Seven s and d bosons between the U(5) and SU(3) limits: the lowest L = 2 level

In the interacting boson model of a nucleus, seven bosons occupy one s and five d states. With n_d the number of d bosons, d̃_m = (−1)^m d_(−m) and T_k = [d† × d̃] coupled to rank k,
H = 14 n_d − Q·Q + 5 T₃·T₃, Q = d†s + s†d̃ − (√7/2) T₂,
in units of the quadrupole strength. Bound E, the lowest energy with angular momentum L = 2.

After allowing for any numerical error, bounds are rounded outwards (lower ones down, upper ones up), and gaps come from the printed numbers. In the pair matrices, diagonal elements are rounded down, and the others away from zero.

Q is a generator of SU(3), and Q·Q = C/2 − 3L(L + 1)/8, with the Casimir C = λ² + μ² + λμ + 3λ + 3μ. Also T₃·T₃ = τ(τ + 3)/2 − L(L + 1)/10, with τ the d bosons' seniority. So at L = 2, H = f − 0.5 C, with f = 14 n_d + 2.5 τ(τ + 3) − 0.75, and E is at least the sum of the parts' minima. This L allows τ = 1, 2, 4, 5, 7 with n_d = τ, τ + 2, …, and f is least at n_d = 1, τ = 1. With C ≤ 14·17 (at λ = 14, μ = 0), E ≥ 23.25 − 119 ≥ −95.75.

H is also a sum over 21 pairs, once one-body terms are shared among 6 partners. On the pair states (s², d²) of spin 0, (sd, d²) of spin 2 and d² of spin 4, the pair Hamiltonian, rounded so that its lowest eigenvalues can only fall, is [−1.6667, −4.4722; −4.4722, −11.4167], [0.2083, 3.7417; 3.7417, 14.8333] and 6.0833, with lowest eigenvalues ≥ −13.1574, −0.6934 and 6.0833. So E ≥ 21·(−13.1574) ≥ −276.31. Fixing ⟨L·L⟩ = 6 gives −105.87. That optimum is no state, since its unrounded moments give ⟨|d†s − s†d̃|²⟩ ≈ −45 and ⟨T₃·T₃⟩ ≈ −9.4.

Squares of one-body operators can't be negative, so they can be subtracted from H first, as can any multiple of L·L − 6, which vanishes in this sector. The best choice, rounded, is O₁†·O₁ + 3.18 T₃·T₃ + 0.706 (L·L − 6), with O₁ = −0.47 d†s + 0.79 s†d̃ + 0.1 (√7/2) T₂. The pair matrices become [−1.8332, −2.8117; −2.8117, 3.0161], [−2.174, 3.6818; 3.6818, 11.0806] and −3.1189, with lowest eigenvalues ≥ −3.1214, −3.1281 and −3.1189. So E ≥ 21·(−3.1281) ≥ −65.70. Unrounded, the bound is −65.60. Reoptimized, it falls to −68.58 without the squares of rank 2 and −69.85 without T₃·T₃, while any other one kind can be left out to these digits.

The lowest L = 2 states of the three symmetry limits, and diagonalization (64 states), give upper bounds. The relaxations' moments are uncertified.
source | bound on E | ⟨n_d⟩ | ⟨n_d²⟩ | ⟨Q·Q⟩ | ⟨T₃·T₃⟩
U(5) vibrator | ≤ −23.74 | 1.00 | 1.00 | 44.75 | 1.40
O(6) γ-soft rotor | ≤ −36.74 | 2.87 | 10.11 | 83.99 | 1.40
SU(3) rotor | ≤ −32.56 | 4.38 | 20.94 | 116.75 | 4.56
diagonalization | ≤ −51.90 | 2.63 | 8.73 | 99.81 | 2.22
with squares (30 ms) | ≥ −65.60 | 2.76 | 11.16 | 104.26 | 0.00
pairs and L·L (20 ms) | ≥ −105.87 | 4.13 | 28.92 | 116.56 | −9.43
So −65.60 ≤ E ≤ −51.90, with the lower bound from the unrounded squares, which aren't printed. Relative to the quadrupole energy 99.81, the gaps are 44% for the separate Casimirs, 54% for pairs with ⟨L·L⟩ fixed and 14% with squares. Those last two fix only the mean of L·L, and mixing 1/35 of the true L = 14 level into the L = 0 one meets that at the energy (1/35)·127.75 + (34/35)·(−63.09) ≈ −57.64, which no positivity condition could exclude.

Two lower bounds and the upper bound, for even L up to 8:
L | Casimirs | with squares | E ≤
0 | −119.00 | −69.73 | −63.09
2 | −95.75 | −65.60 | −51.90
4 | −68.50 | −55.07 | −33.63
6 | −37.25 | −36.15 | −9.69
8 | −2.00 | −8.16 | 18.97
E(2) − E(0) lies between −2.51 and 17.83, so these bounds don't order the two.